⁵⁶Ni in the f7/2–p3/2–f5/2–p1/2 shell model with a surface delta force

⁵⁶Ni is modelled as eight protons outside an inert ⁴⁸Ca core, in the finite basis of the orbits 0f7/2, 1p3/2, 0f5/2 and 1p1/2 at ε = 0, 3.5, 4.7 and 6 MeV. They interact only through the surface delta force −4πA δ(Ω₁₂), with all radial integrals set to 1 and A = 0.3 MeV. Bound the ground-state energy E, the lowest of 12,022 levels.

After allowing for any numerical error, bounds are rounded outwards (lower ones down, upper ones up). Gaps come from the printed numbers.

Some diagonal elements of the interaction V, in MeV:
f7/2–f7/2, J = 0, 2, 4, 6: −1.20, −0.29, −0.14, −0.07
f7/2–p3/2, J = 2…5: −0.62, 0, −0.19, 0
f7/2–f5/2, J = 1…6: 0, −0.07, 0, −0.16, 0, −0.42
p3/2–p3/2, J = 0, 2: −0.60, −0.12
p3/2–f5/2, J = 1…4: 0, −0.10, 0, −0.34
f5/2–f5/2, J = 0, 2, 4: −0.90, −0.21, −0.09
Between J = 0 pairs in f7/2, p3/2, f5/2, p1/2, V ≈ [−1.20, −0.85, −1.04, −0.60; −0.85, −0.60, −0.73, −0.42; −1.04, −0.73, −0.90, −0.52; −0.60, −0.42, −0.52, −0.30].

Average over all determinants of (f7/2)⁸. Pair counts times means of the unrounded V are 28·(−0.1714) for f7/2–f7/2. With Σε = 0, this centroid gives E ≤ −4.79.

H is the sum over 28 pairs of V + (ε₁ + ε₂)/7, whose lowest eigenvalues are at least −2.371 (J = 0), −1.275 (J = 2), −0.549 (J = 4) and −0.145 (J = 6). So E ≥ 28·(−2.371) ≥ −66.39. By Yang's bound one pair state holds at most 8·14/(2·20) = 14/5 pairs, so filling the multiplets gives E ≥ (14/5)·(−2.371) + 14·(−1.275) + (56/5)·(−0.549) ≥ −30.64.

Minimizing ⟨H⟩ over two-body density matrices that obey necessary conditions gives a lower bound. Coupled to good angular momentum, the matrix has 94 entries. D, Q and G require ⟨O†O⟩ ≥ 0 for O = aa, a†a† and a†a, and T1 and T2 require ⟨O†O + OO†⟩ ≥ 0 for a†a†a† and a†a†a, in blocks labelled by the rank of O. Where a row's optimum clearly violates a block not yet imposed, one is named.
conditions | blocks, largest size | E ≥ | gap | violated eigenvalue | time
D | 7, 8 | −66.378 | 2035% | G(1): −3.7 | 20 ms
DQ | 14, 8 | −65.334 | 2000% | G(1): −3.0 | 30 ms
DG | 15, 13 | −5.521 | 6.5% | Q(0): −0.019 | 90 ms
DQG | 22, 13 | −5.513 | 6.2% | T2(1/2): −0.014 | 0.1 s
+T1 | 31, 28 | −5.422 | 3.2% | T2(1/2): −0.0040 | 0.3 s
+T2 | 41, 89 | −5.354 | 0.90% | – | 3 s
From above, Hartree–Fock (70 ms) gives −4.799, seniority 0 (20 states, 20 ms) gives −5.145 and diagonalization (12,022 states, 0.6 s) gives −5.327. So −5.354 ≤ E ≤ −5.327 MeV, with the lower bound from the +T2 row, whose own certificate isn't printed. Gaps to that upper bound are shares of 3.00 MeV, the depth of V's lowest eigenvalue.

In the trial state, the DQG certificate's squares make up its gap of 0.186 MeV (G 50%, D 47%, Q 3%). Of its 8 G blocks, these matter most. Listed, from unrounded values, are the lowest eigenvalue at the DQ optimum, the MeV lost if the block is dropped, its squares' value in the trial state, and the main transitions in its leading square.
block | eigenvalue | loss | value | transitions
(1) | −3.00 | 0.58 | 0.01 | 37% f7/2→f7/2, 23% p3/2→p3/2, 16% f5/2→p3/2
(3) | −3.00 | 0.31 | 0.04 | 20% p1/2→f5/2, 16% p3/2→f7/2, 15% f7/2→f7/2
(2) | −2.66 | 0.15 | 0.02 | 36% p3/2→f7/2, 29% f5/2→f7/2, 9% f5/2→p3/2
(4) | −2.66 | 0.070 | 0.01 | 50% f5/2→f7/2, 38% p1/2→f7/2, 8% p3/2→f7/2

The orbits' occupations (uncertified), and the number of pairs in the fullest J = 0 state, with I the total spin:
optimum | f7/2 | p3/2 | f5/2 | p1/2 | pairs | ⟨I²⟩
DQ | 4.00 | 1.58 | 1.91 | 0.51 | 28.00 | −515.9
DQG | 7.82 | 0.08 | 0.08 | 0.02 | 1.07 | 0.005
+T1 | 7.83 | 0.08 | 0.07 | 0.02 | 1.08 | 0.03
+T2 | 7.85 | 0.07 | 0.06 | 0.02 | 1.06 | 0.2
Hartree–Fock | 8.00 | 0 | 0 | 0 | 1.00 | 0
seniority 0 | 7.89 | 0.06 | 0.05 | 0.01 | 1.08 | 0
diagonalization | 7.86 | 0.07 | 0.06 | 0.02 | 1.06 | 0

The lowest level of each of these spins, with the same H, has these two lower bounds and upper bound:
I | DQG | +T2 | E ≤
0 | −5.52 | −5.33 | −5.32
2 | −5.22 | −4.98 | −1.91
4 | −4.44 | −4.00 | −1.88
6 | −3.17 | −2.41 | −0.45
8 | −1.36 | −0.21 | 2.42
10 | 0.96 | 2.60 | 3.47
Above the I = 0 level, I = 2 lies at 0.34 to 3.42, I = 4 lies at 1.32 to 3.45 and I = 6 lies at 2.91 to 4.88 MeV, and I = 8 and 10 lie above it too.